Densest packings on the garnet lattice that avoid given separations

The infinite garnet lattice has sites (0,2,−3), (−1,0,−2), (3,0,−2), (0,−2,−1), (2,−3,0), (−2,−1,0), (2,1,0), (−2,3,0), (0,2,1), (−3,0,2), (1,0,2), (0,−2,3), repeated with periods (4,4,4), (4,−4,4) and (−4,4,4), with metric R² = x² + y² + z². Each site has an occupation n = 0 or 1. Pairs fall into symmetry classes, and no two particles may form a pair of an excluded class.

class | R² | example | pairs per site
1 | 6 | (2,1,0) to (0,2,1) | 2
2 | 14 | (−2,−1,0) to (0,2,1) | 4
3 | 16 | (2,−3,0) to (2,1,0) | 1
4 | 20 | (−2,−1,0) to (2,1,0), ends share no class-1 neighbours | 2

Bound the greatest density θ of this hard-core gas, over all configurations, when the excluded classes are {1}, {1, 2}, {1, 2, 3} or {1, 2, 3, 4}.

An inequality that holds in every state of a small cluster can be averaged over all the cluster's symmetry images. That makes it a linear constraint on θ = ⟨n⟩ in any configuration, periodic or not. Below, a, b, c, … are the values on a cluster's sites, in order, and brackets give the classes of their pairs.

Excluding {1}.
On the pair a (2,1,0), b (0,2,1) [excluded], ⟨(1−a)(1−b)⟩ = 1 − 2θ ≥ 0. Hence θ ≤ 1/2.
On the equilateral triangle a (2,1,0), b (0,2,1), c (1,0,2) [all pairs excluded], only one particle fits, so 1 − 3θ ≥ 0. Hence θ ≤ 1/3.
With particles only where 3x + z ≡ 5, 7 mod 8 (12-site cell, space group I-42d), θ = 1/3 is attained.

Excluding {1, 2}. The bound θ ≤ 1/3 still holds.
With particles only where x ≡ 1 mod 2 (12-site cell, space group I4₁/acd), θ = 1/3 is attained.

Excluding {1, 2, 3}.
On a (−1,0,−2), b (3,0,−2), c (0,−2,−1), d (2,−3,0), e (−2,−1,0), f (2,1,0), g (4,−2,1), k (0,2,1), l (1,0,2), m (0,−2,3), add these lines, whose means follow the arrows:
  −(a + b + c + f + l) → −5θ
  al − gm → 0, in a further class 4, with R² = 20
  bl − de → 0, in a further class 4′, with R² = 20
  am − dk → 0, in a further class 6, with R² = 30
Over 33 allowed states the least sum is −1, so 1 − 5θ ≥ 0. Hence θ ≤ 1/5.
With particles only at (0,2,−11), (0,−2,−9), (−2,1,−4), (2,3,−4), (0,−2,−1), (4,−2,1), (0,2,1), (4,2,3), (−1,0,6), (1,4,6), (0,−2,11), (0,2,13), with periods (8,0,0), (0,8,0), (4,4,20) (60-site cell, space group I4₁22), θ = 1/5 is attained.

Excluding {1, 2, 3, 4}.
On the octahedron a (−1,0,−2), b (0,−2,−1), c (−2,−1,0), d (2,1,0), e (0,2,1), f (1,0,2) [all pairs excluded], only one particle fits, so 1 − 6θ ≥ 0. Hence θ ≤ 1/6.
With particles only at (0,−2,−1), (0,2,5), with periods (4,4,4), (4,−4,4), (−4,4,4) (12-site cell, space group I4₁22), θ = 1/6 is attained.

excluded classes | sites in the largest cluster that the bound uses | upper bound | packing's density | gap relative to that density
{1} | 3 | 1/3 | 1/3 | 0
{1, 2} | 3 | 1/3 | 1/3 | 0
{1, 2, 3} | 10 | 1/5 | 1/5 | 0
{1, 2, 3, 4} | 6 | 1/6 | 1/6 | 0